Building the Kantorovich potential of five electrons on 12 sites of a triangular lattice

A finite lattice model has five electrons, at most one per site. Along two unit vectors at 60°, the sites are A (4,0), B (3,1), C (5,1), D (3,2), E (4,2), F (0,3), G (2,3), H (3,3), J (0,4), K (1,4), L (2,4), M (3,4):

       A
      B   C
       D E
  F   G H
   J K L M

The Coulomb pair energy 36/r is rounded to w = 36, 21, 18, 14, 12, 10, 10, 9, 8 at squared distances r² = 1, 3, 4, 7, 9, 12, 13, 16, 19. The mean occupations are ρ = A 0.5, B 0.8, C 0.3, D 0.9, E 0.5, F 0.2, G 0.5, H 0.4, J 0.2, K 0.2, L 0.3, M 0.2. A plan is a mixture of configurations (lists of occupied sites) with these means, and V is the least mean repulsion of any plan. No quantum state with these occupations has less.

The pair energies are
   B  C  D  E  F  G  H  J  K  L  M
A 36 21 21 18 10 14 14  9 10 10 10
B    18 36 21 14 21 18 12 14 14 12
C       21 36  8 14 18  8 10 12 14
D          36 14 36 36 14 18 21 18
E             10 21 36 10 14 18 21
F                18 12 36 21 14 10
G                   36 21 36 36 21
H                      14 21 36 36
J                         36 18 12
K                            36 18
L                               36

Given any potential u on the sites, call a configuration's repulsion minus its sum of u its net energy. If c is the lowest of the 792 net energies, averaging gives V ≥ c + Σ u_i ρ_i. Start from the Hartree potential Σ_{j≠i} w_ij ρ_j, rounded: u = A 86, B 99, C 88, D 115, E 110, F 68, G 115, H 123, J 72, K 95, L 101, M 89. The lowest is BCFHK, with c = 154 − 99 − 88 − 68 − 123 − 95 = −319, so V ≥ −319 + 508.9 = 189.9.

If every lowest configuration has at most k electrons in a set S, but ρ(S) > k, raising u on S by δ gains δ(ρ(S) − k), until a fuller configuration ties. Each step scans many sets for an S with a large gain. It lists the configurations that are lowest, then one that ties with them soonest and its present net energy.
1. S = BD has ρ = 1.7 but gets 1 from BCFHK. BCDHK has 2 there, at 210 − 99 − 88 − 115 − 123 − 95 = −310, so δ = 9. Now u = (86, 108, 88, 124, 110, 68, 115, 123, 72, 95, 101, 89), c = −328, V ≥ 196.2.
2. S = ABDG has ρ = 2.7 but gets at most 2 from BCDHK, BCFHK. ABEGM has 3 there, at 195 − 86 − 108 − 110 − 115 − 89 = −313, so δ = 15. Now u = (101, 123, 88, 139, 110, 68, 130, 123, 72, 95, 101, 89), c = −358, V ≥ 206.7.
3. S = BDEFJ has ρ = 2.6 but gets 2 from ABEGM, BCDGM, BCDHK. ABEGJ has 3 there, at 183 − 101 − 123 − 110 − 130 − 72 = −353, so δ = 5. Now u = (101, 128, 88, 144, 115, 73, 130, 123, 77, 95, 101, 89), c = −368, V ≥ 209.7.
4. S = BDEFGHL has ρ = 3.6 but gets 3 from ABEGJ, ABEGM, BCDGM, BCDHK. ABEGL has 4 there, at 209 − 101 − 128 − 115 − 130 − 101 = −366, so δ = 2. Now u = (101, 130, 88, 146, 117, 75, 132, 125, 77, 95, 103, 89), c = −374, V ≥ 210.9.
5. S = ADFHJLM has ρ = 2.7 but gets 2 from ABEGJ, ABEGL, ABEGM, BCDGM, BCDHK, BDEGJ, BEFGM. ABDGM has 3 there, at 225 − 101 − 130 − 146 − 132 − 89 = −373, so δ = 1. Now u = (102, 130, 88, 147, 117, 76, 132, 126, 78, 95, 104, 90), c = −376, V ≥ 211.6.
6. S = DGHL has ρ = 2.1 but gets at most 2 from ABDGM, ABDHK, ABEGJ, ABEGL, ABEGM, ADEFG, ADEGJ, BCDGM, BCDHK, BDEFL, BDEGJ, BDEJL, BEFGM. ADFGH has 3 there, at 211 − 102 − 147 − 76 − 132 − 126 = −372, so δ = 4. Now u = (102, 130, 88, 151, 117, 76, 136, 130, 78, 95, 108, 90), c = −384, V ≥ 212.
7. S = EHM has ρ = 1.1 but gets at most 1 from ABDGM, ABDHK, ABEGL, ADEFG, ADEGJ, ADFGH, BCDGL, BCDGM, BCDHK, BDEFL, BDEGJ, BDEJL. BEFGH has 2 there, at 207 − 130 − 117 − 76 − 136 − 130 = −382, so δ = 2. Now u = (102, 130, 88, 151, 119, 76, 136, 132, 78, 95, 108, 92), c = −386, V ≥ 212.2.
8. S = ACDEHLM has ρ = 3.1 but gets at most 3 from ABDGM, ABDHK, ABEGL, ADEFG, ADEGJ, ADFGH, BCDGM, BCDHK, BDEFL, BDEGJ, BDEJL, BEFGH. ADEGL has 4 there, at 231 − 102 − 151 − 119 − 136 − 108 = −385, so δ = 1. Now u = (103, 130, 89, 152, 120, 76, 136, 133, 78, 95, 109, 93), c = −389, V ≥ 212.3.
9. S = EHM has ρ = 1.1 but gets 1 from ABDGM, ABDHK, ABEGL, ADEFG, ADEGJ, ADEGL, ADFGH, BCDGM, BCDHK, BDEFL, BDEJL. ADEGM has 2 there, at 216 − 103 − 152 − 120 − 136 − 93 = −388, so δ = 1. Now u = (103, 130, 89, 152, 121, 76, 136, 134, 78, 95, 109, 94), c = −390, V ≥ 212.4.

No set is short now, yet the lowest configurations still can't be mixed into ρ. Maximizing over all potentials at once, a linear program, gives u = (108, 136, 94, 159, 126, 75, 136, 135, 77, 92, 108, 92), c = −406 and V ≥ 212.7. Its lowest configurations do yield a plan, which attains that bound:
probability | configuration | repulsion | sum of u
0.2 | ABDHK | 36 + 21 + 14 + 10 + 36 + 18 + 14 + 36 + 18 + 21 = 224 | 630
0.2 | BCDGM | 18 + 36 + 21 + 12 + 21 + 14 + 14 + 36 + 18 + 21 = 211 | 617
0.2 | BDEFL | 36 + 21 + 14 + 14 + 36 + 14 + 21 + 10 + 18 + 14 = 198 | 604
0.1 | ABEGH | 36 + 18 + 14 + 14 + 21 + 21 + 18 + 21 + 36 + 36 = 235 | 641
0.1 | ADEGJ | 21 + 18 + 14 + 9 + 36 + 36 + 14 + 21 + 10 + 21 = 200 | 606
0.1 | ADEGL | 21 + 18 + 14 + 10 + 36 + 36 + 21 + 21 + 18 + 36 = 231 | 637
0.1 | BCDHJ | 18 + 36 + 18 + 12 + 21 + 18 + 8 + 36 + 14 + 14 = 195 | 601
Hence V = 0.2·224 + 0.2·211 + 0.2·198 + 0.1·235 + 0.1·200 + 0.1·231 + 0.1·195 = 212.7, which is 41.71 below the mean field, Σ_{i<j} w_ij ρ_i ρ_j = 254.41. Relative to that 41.71, the gap was 55% initially, 14% after step 2, 2.6% after step 5, 1.2% after step 7 and 0.72% after step 9.

A state with this density exceeds V by its mean net energy above c. The next configurations are ABDEG (1 above), ABDHJ (1 above), ABEGL (1 above), ADEGM (1 above), BDEFG (1 above) and BDEGL (1 above). So any state with this density, quantum or classical, whose repulsion is at most 212.8 has at least 90% of its probability on the 16 lowest ones.